Lowest level of a quantum-well structure with 100 meV barriers

In this cross-section the outer rectangles reach to infinity. The inner columns are 5, 8 and 6 nm wide, and the inner rows, from the top, 5, 6 and 6 nm high.

  1    2    3    4    5
  6   [7]  [8]  [9]  10
[11] [12] [13] [14]  15
 16   17  [18]  19   20
 21   22   23   24   25

Brackets mark the well material, with V = 0 and effective mass m = 0.06. Elsewhere V = 100 meV and m = 0.067. Bound the lowest level E of −∇·c∇ + V in the plane, where c = (38.1/m) meV·nm², and its binding energy below the continuum of the quantum wells. Where is the coarse lower bound's slack?

Bounds, including those on the binding energy, are rounded outwards (lower ones down, upper ones up). Gaps and binding energies come from the printed bounds.

In meV and nm, c = 635.0 in the well and 568.7 outside. Motion along any one column or row costs at least that line's one-dimensional lowest level ε.

line | well widths | ε ≥
column 1, 6, 11, 16, 21 | 6 nm | 45.4
column 2, 7, 12, 17, 22 | 11 nm | 23
column 3, 8, 13, 18, 23 | 17 nm | 12.4
column 4, 9, 14, 19, 24 | 11 nm | 23
column 5, 10, 15, 20, 25 | no well | 100
row 1, 2, 3, 4, 5 | no well | 100
row 6, 7, 8, 9, 10 | 19 nm | 10.5
row 11, 12, 13, 14, 15 | unbounded | 0
row 16, 17, 18, 19, 20 | 8 nm | 33.8
row 21, 22, 23, 24, 25 | no well | 100

The outermost lines put the continuum's edge between 45.4938 and 45.4939. With ε as the potential along the other axis, and the smaller c throughout, the adiabatic bound is E ≥ 24.6 by columns and 20.7 by rows. Hard walls around a 19×11 nm rectangle give E ≤ 635.0×482π²/43681 ≤ 69.2, too high to show binding.

Hersch's method gives each shared border its own number p, and adds p∫ψ² over that border to the energy on one side and −p∫ψ² on the other, which changes nothing in total. Each rectangle then separates into intervals with these Robin coefficients at their ends (c∂ψ/∂n + pψ = 0), and E is at least the lowest rectangle's level. The table gives each interval's two coefficients and its ground state, with rounded constants and coordinates measured within the rectangle, and adds up the exact levels, each rounded down.

rectangle | x ends: ground state | y ends: ground state | level ≥
1 | (open, −142): exp(0.250x) | (−146.2, open): exp(−0.257y) | 100 − 35.5 − 37.6 = 26.9
2 | (142, −34.8): sin(0.130x + 0.48) | (−216.8, open): exp(−0.381y) | 100 + 9.6 − 82.7 = 26.9
3 | (34.8, 40.8): cos(0.123x − 0.46) | (−215.5, open): exp(−0.379y) | 100 + 8.6 − 81.7 = 26.9
4 | (−40.8, 148.2): sin(0.0960(6−x) + 0.35) | (−211, open): exp(−0.371y) | 100 + 5.2 − 78.3 = 26.9
5 | (−148.2, open): exp(−0.261x) | (−139.9, open): exp(−0.246y) | 100 − 38.7 − 34.5 = 26.8
6 | (open, −158): exp(0.278x) | (−130.4, 146.2): sinh(0.226(5−y) + 1.4) | 100 − 43.9 − 29.2 = 26.9
7 | (158, −34.5): sin(0.138x + 0.51) | (−39.3, 216.8): sin(0.153(5−y) + 0.42) | 12.0 + 14.8 = 26.8
8 | (34.5, 44.1): cos(0.119x − 0.43) | (−29.7, 215.5): sin(0.168(5−y) + 0.46) | 9.0 + 17.9 = 26.9
9 | (−44.1, 222.6): sin(0.119(6−x) + 0.33) | (−28.7, 211): sin(0.168(5−y) + 0.47) | 9.0 + 17.9 = 26.9
10 | (−222.6, open): exp(−0.391x) | (−19.5, 139.9): sin(0.157(5−y) + 0.57) | 100 − 87.2 + 14.0 = 26.8
11 | (open, −97.1): exp(0.153x) | (191.1, 130.4): cos(0.257y − 0.86) | −14.9 + 41.8 = 26.9
12 | (97.1, −47.1): sin(0.0624x + 0.39) | (148.6, 39.3): cos(0.196y − 0.87) | 2.4 + 24.4 = 26.8
13 | (47.1, 58.4): cos(0.136x − 0.50) | (71.7, 29.7): cos(0.154y − 0.63) | 11.8 + 15.1 = 26.9
14 | (−58.4, 229.1): sin(0.0867(6−x) + 0.24) | (144.7, 28.7): cos(0.187y − 0.88) | 4.7 + 22.1 = 26.8
15 | (−229.1, open): exp(−0.403x) | (137.6, 19.5): cos(0.184y − 0.92) | 100 − 92.3 + 19.2 = 26.9
16 | (open, −69.8): exp(0.123x) | (172.4, −191.1): cosh(0.337y + 1.5) | 100 − 8.6 − 64.5 = 26.9
17 | (69.8, −132.2): cosh(0.246x + 0.55) | (159, −148.6): sinh(0.261y + 1.7) | 100 − 34.5 − 38.6 = 26.9
18 | (132.2, 144.3): cos(0.204x − 0.80) | (235.5, −71.7): sin(0.0271y + 0.073) | 26.4 + 0.4 = 26.8
19 | (−144.3, 150.7): sinh(0.253(6−x) + 1.9) | (154.7, −144.7): sinh(0.254y + 1.7) | 100 − 36.5 − 36.6 = 26.9
20 | (−150.7, open): exp(−0.265x) | (144.6, −137.6): sinh(0.241y + 1.8) | 100 − 40.0 − 33.2 = 26.8
21 | (open, −108.7): exp(0.191x) | (open, −172.4): exp(0.303y) | 100 − 20.8 − 52.3 = 26.9
22 | (108.7, −125.3): cosh(0.224x + 1.3) | (open, −159): exp(0.280y) | 100 − 28.6 − 44.5 = 26.9
23 | (125.3, 133.3): cos(0.208x − 0.82) | (open, −235.5): exp(0.414y) | 100 + 24.5 − 97.6 = 26.9
24 | (−133.3, 143.6): sinh(0.233(6−x) + 1.6) | (open, −154.7): exp(0.272y) | 100 − 31.0 − 42.1 = 26.9
25 | (−143.6, open): exp(−0.253x) | (open, −144.6): exp(0.254y) | 100 − 36.3 − 36.8 = 26.9

Hence E ≥ 26.8, set by rectangles 5, 7, 10, 12, 14, 18 and 20. Subdividing tightens this. Each row below uses the optimal p on its grid for the lower bound, and Rayleigh–Ritz with piecewise biquadratic functions for the upper one. Those end in exponential tails.

parts per inner side | per open side | numbers p | lower | upper | gap/binding | time
1 | 1 | 40 | 26.94 | 27.36 | 2.3% | 10 ms
2 | 2 | 180 | 27.08 | 27.21 | 0.71% | 20 ms
4 | 4 | 760 | 27.147 | 27.178 | 0.17% | 70 ms
8 | 8 | 3120 | 27.1675 | 27.1751 | 0.041% | 0.4 s
16 | 17 | 13284 | 27.1728 | 27.1747 | 0.010% | 1.7 s

It binds by 18.3191 to 18.3211 meV (the table divides by the first), where the adiabatic bound allows 20.9 and the certificate 18.7.

With undivided rectangles, the best p makes all 25 levels equal, and their Lagrange multipliers act as probabilities. On the best trial state the 25 inequalities have a total slack of 27.1747 − 26.94 ≈ 0.23. The shares, uncertified, are:

rectangle | multiplier | trial probability | slack
13 | 30.7% | 31.1% | 13.0%
8 | 16.2% | 16.5% | 0.8%
12 | 10.7% | 10.6% | 9.3%
18 | 10.4% | 9.9% | 12.2%
14 | 8.9% | 8.9% | 8.2%
7 | 5.9% | 5.7% | 2.8%
9 | 5.4% | 5.4% | 0.5%
11 | 3.7% | 3.4% | 7.4%
17 | 1.6% | 1.7% | 14.5%
3 | 1.4% | 1.5% | <0.1%
19 | 1.3% | 1.5% | 12.5%
6 | 0.9% | 0.9% | 12.2%
4 | 0.5% | 0.5% | 0.3%
16 | 0.5% | 0.4% | 1.5%
1, 20 (each) | 0.1% | 0.1% | 0.8%
22 | 0.1% | 0.1% | 0.7%
24 | <0.1% | 0.1% | 0.7%
5 | <0.1% | <0.1% | 0.6%
the other six together | 1.6% | 1.6% | 1.2%